The order of the low levels of two electrons on six charges 3/2 (line, R = 1.5 bohr)

Two electrons move in the continuum around fixed point charges: X(1), X(2), X(3), X(4), X(5) and X(6) lie on a line in that order, with spacing R, where R = 1.5. In atomic units Ĥ = h₁ + h₂ + 1/r₁₂, with h = −∇²/2 − (3/2)/r_X(1) − (3/2)/r_X(2) − (3/2)/r_X(3) − (3/2)/r_X(4) − (3/2)/r_X(5) − (3/2)/r_X(6). Energies omit the Coulomb energy among the centres, 5·(9/4)/1.5 + 4·(9/4)/3 + 3·(9/4)/4.5 + 2·(9/4)/6 + (9/4)/7.5 = 13.05. The point group is D∞h, of whose rotations about the z axis only multiples of 45° are used to sort the states. Levels are numbered 1¹Σg⁺, 2¹Σg⁺, … in each sector. How much of their order can be proved?

Bounds are rounded outwards (lower ones down, upper ones up). Gaps come from the printed numbers.

The states of h below −1.71 are counted by the eigenvalues above 1 of its Birman–Schwinger kernel. Expanding that in 2310 Sturmians, with a bound on the rest, shows that eigenvalue number 25 is at most 0.998, so there are only 24: 6×σg + 4×σu + 3×πu + 2×πg + δg + δu. Gaussian orbitals |i⟩ approximate those, and 2×σu + πg + πu + 2×σg more allow for correlation. Bounds on their residuals prove h ≥ Σ eᵢ|i⟩⟨i| − 1.71(1 − P), where P projects on all 32. These are the main ones used below, with their radius about the centre of charge, their mean inverse distance from each kind of centre (which shows where they sit) and their e:

orbital | √⟨r²⟩ | ⟨1/r_X(1)⟩ | ⟨1/r_X(2)⟩ | ⟨1/r_X(3)⟩ | e
1σg | 1.41 | 0.30 | 0.58 | 1.10 | −4.677
1σu | 2.14 | 0.39 | 0.82 | 0.72 | −4.344
2σg | 2.58 | 0.50 | 0.80 | 0.59 | −3.976
2σu | 2.73 | 0.58 | 0.55 | 0.74 | −3.582
3σg | 3.4 | 0.77 | 0.54 | 0.41 | −3.078

Without repulsion a configuration has its bare energy, the sum of its e. A state with an electron outside P is only known to lie above −4.677 − 1.71 = −6.387, a ceiling on every bound from these orbitals. Bazley's projection restores part of the repulsion: by Cauchy–Schwarz, 1/r₁₂ is at least the operator that is (Q r₁₂ Q)⁻¹ on a set Q of configurations and 0 elsewhere, so that replacement lowers every level. Here Q holds all 1024 products, and the true Ĥ in the same space gives upper bounds (43 s). Each gap is relative to the level's distance below the one-electron ion at −4.672.

level | leading configuration (uncertified) | its bare energy | lower | upper | gap
1¹Σg⁺ | (1σg)² 79% | −4.677 − 4.677 = −9.354 | −8.748 | −8.720 | 0.69%
1³Σu⁺ | 1σg 1σu 96% | −4.677 − 4.344 = −9.021 | −8.648 | −8.631 | 0.43%
1¹Σu⁺ | 1σg 1σu 81% | −4.677 − 4.344 = −9.021 | −8.389 | −8.351 | 1.0%
1³Σg⁺ | 1σg 2σg 97% | −4.677 − 3.976 = −8.653 | −8.264 | −8.241 | 0.64%
2¹Σg⁺ | (1σu)² 45% | −4.344 − 4.344 = −8.688 | −8.223 | −8.176 | 1.3%
3¹Σg⁺ | 1σg 2σg 54% | −4.677 − 3.976 = −8.653 | −8.013 | −7.962 | 1.6%
2³Σu⁺ | 1σu 2σg 88% | −4.344 − 3.976 = −8.320 | −7.982 | −7.955 | 0.82%
3³Σu⁺ | 1σg 2σu 90% | −4.677 − 3.582 = −8.259 | −7.837 | −7.807 | 0.96%
2¹Σu⁺ | 1σu 2σg 43% | −4.344 − 3.976 = −8.320 | −7.823 | −7.765 | 1.9%
3¹Σu⁺ | 1σg 2σu 39% | −4.677 − 3.582 = −8.259 | −7.585 | −7.524 | 2.1%
4¹Σg⁺ | (2σg)² 50% | −3.976 − 3.976 = −7.952 | −7.569 | −7.516 | 1.9%
2³Σg⁺ | 1σu 2σu 92% | −4.344 − 3.582 = −7.926 | −7.548 | −7.513 | 1.2%
3³Σg⁺ | 1σg 3σg 93% | −4.677 − 3.078 = −7.755 | −7.409 | −7.374 | 1.3%
5¹Σg⁺ | 1σg 3σg 64% | −4.677 − 3.078 = −7.755 | −7.385 | −7.323 | 2.3%

The same calculation puts every other level at −7.236 or above, so exactly 8·1 + 6·3 = 26 states lie lower, counting each level's spin and spatial degeneracy. The proved order is 1¹Σg⁺ < 1³Σu⁺ < 1¹Σu⁺ < 1³Σg⁺ < 2¹Σg⁺ < {3¹Σg⁺, 2³Σu⁺} < {3³Σu⁺, 2¹Σu⁺} < {3¹Σu⁺, 4¹Σg⁺, 2³Σg⁺} < {3³Σg⁺, 5¹Σg⁺}, with overlapping enclosures in braces.

Separate Temple–Lehmann bounds with correlated Gaussians narrow 1¹Σg⁺ to [−8.722967, −8.722649], 1³Σu⁺ to [−8.63159, −8.631464], 1¹Σu⁺ to [−8.355511, −8.355084], 2³Σu⁺ to [−7.95656, −7.95616] and 3³Σu⁺ to [−7.80872, −7.80814]. That sharpens the order to 1¹Σg⁺ < 1³Σu⁺ < 1¹Σu⁺ < 1³Σg⁺ < 2¹Σg⁺ < 3¹Σg⁺ < 2³Σu⁺ < {2¹Σu⁺, 3³Σu⁺} < {3¹Σu⁺, 4¹Σg⁺, 2³Σg⁺} < {3³Σg⁺, 5¹Σg⁺}.

Where one configuration makes up at least half of both a triplet and a singlet of the same symmetry, the best of these enclosures test Hund's rule. The means are those of the pure configuration in each spin:

configuration | levels | ⟨r₁₂⟩ | ⟨1/r₁₂⟩ | singlet − triplet | lower level
1σg 1σu | 1³Σu⁺, 1¹Σu⁺ | 2.89, 1.70 | 0.406, 0.821 | [0.275953, 0.276506] | triplet
1σg 2σg | 1³Σg⁺, 3¹Σg⁺ | 2.76, 2.52 | 0.422, 0.651 | [0.228, 0.302] | triplet
1σg 3σg | 3³Σg⁺, 5¹Σg⁺ | 3.40, 3.36 | 0.368, 0.442 | [−0.011, 0.086] | undecided